Quantum Max Cut on a graph with 7 vertices and 13 edges

On 7 qubits, hᵢⱼ = (1 − SWAPᵢⱼ)/2 projects on a singlet. Bound the top eigenvalue λ of Σ hᵢⱼ over the 13 edges 1–2, 1–6, 2–3, 2–4, 2–5, 2–7, 3–4, 3–6, 4–5, 4–6, 5–6, 5–7, 6–7.

Bounds are rounded outwards (lower ones down, upper ones up). Percentages come from the printed bounds, and the share of λ that the matching achieves is rounded down.

Any state's score bounds λ from below. A maximum cut, {1,3,4,5,7} | {2,6}, misses 3–4, 4–5, 5–7, and scores 10/2 as a product state. Singlets on the matching 2–7, 3–6, 4–5 leave 1/4 on the other edges, and score 3 + 10/4 = 5.5.

From above, a star of d edges has Σh ≤ (d+1)/2, so the positive parts of 2⟨h⟩ − 1 form a fractional matching. Its dual, yᵢ + yⱼ ≥ 1 with y = 1/2 on every vertex, gives λ ≤ (13 + 3.5)/2 = 8.25.

Squares of Hermitian operators are nonnegative, and expand by h² = h and {hᵢⱼ, hᵢₖ} = (hᵢⱼ + hᵢₖ − hⱼₖ)/2. Images are under the 4 symmetries generated by (3 7)(4 5) and (2 6).
  (3 − 2(h₁₂ + h₁₆))² = 9 − 6(h₁₂ + h₁₆) − 2h₂₆, weight 4
  (10 − 5h₁₂ − 4(h₂₃ + h₂₇) − 2(h₂₄ + h₂₅))² = 100 − 45h₁₂ − 38(h₂₃ + h₂₇) − 21(h₂₄ + h₂₅) − 10(h₁₃ + h₁₇) − 5(h₁₄ + h₁₅) − 4(h₃₄ + h₃₅ + h₄₇ + h₅₇) − 8h₃₇ − 2h₄₅, weight 3, 2 images
  (9 − 3(h₂₄ + h₄₆) − 5(h₃₄ + h₄₅))² = 81 − 25.5(h₂₄ + h₄₆) − 37.5(h₃₄ + h₄₅) − 7.5(h₂₃ + h₂₅ + h₃₆ + h₅₆) − 4.5h₂₆ − 12.5h₃₅, weight 2, 2 images
  (3 − 2(h₂₃ + h₂₄ + h₃₄))² = 9 − 6(h₂₃ + h₂₄ + h₃₄), weight 5, 4 images
The weighted sum is ≥ 0, with constant 4×9 + 2×3×100 + 2×2×81 + 4×5×9 = 1140. Dropping non-edges, each coefficient of −h should reach 159:
  1–2, 1–6: 4×6 + 3×45 = 159
  2–3, 2–7, 3–6, 6–7: 3×38 + 2×7.5 + 5×6 = 159
  2–4, 2–5, 4–6, 5–6: 3×21 + 2×25.5 + 2×7.5 + 5×6 = 159
  3–4, 5–7: 2×3×4 + 2×37.5 + 2×5×6 = 159
  4–5: 2×3×2 + 2×2×37.5 = 162
So λ ≤ 1140/159 < 7.1699.

Diagonalization certifies 6.70710 ≤ λ ≤ 6.70711. Measured from the lower end, the stars are 23% off and these squares 6.9%. At level k of a hierarchy, a semidefinite program finds the best sum of squares of degree-k polynomials in Paulis or swaps:
  Pauli level 1 (10 moments): λ ≤ 9.2297, 38% off
  swap level 1 (47 moments): λ ≤ 6.7089, 0.027% off
  Pauli level 2 (47 moments): λ ≤ 6.70711, <0.001% off
  swap level 2 (81 moments, 0.4 s): λ ≤ 6.70711, <0.001% off

Total spin 7/2 scores 0. For each lower total spin S, the top eigenvalue, and its bound from swap level 1 with ⟨hS²⟩ = S(S+1)⟨h⟩ imposed:
  S = 5/2, irrep [6,1], dimension 7 − 1 = 6: 3.5; bound 3.501
  S = 3/2, irrep [5,2], dimension 21 − 7 = 14: 6; bound 6.001
  S = 1/2, irrep [4,3], dimension 35 − 21 = 14: x/2 ≈ 6.707, where x² − 24x + 142 = 0; bound 6.708
Only S = 1/2 has a bound reaching λ.

By the printed squares alone, the matching achieves 5.5/7.1699 ≥ 76.7% of λ.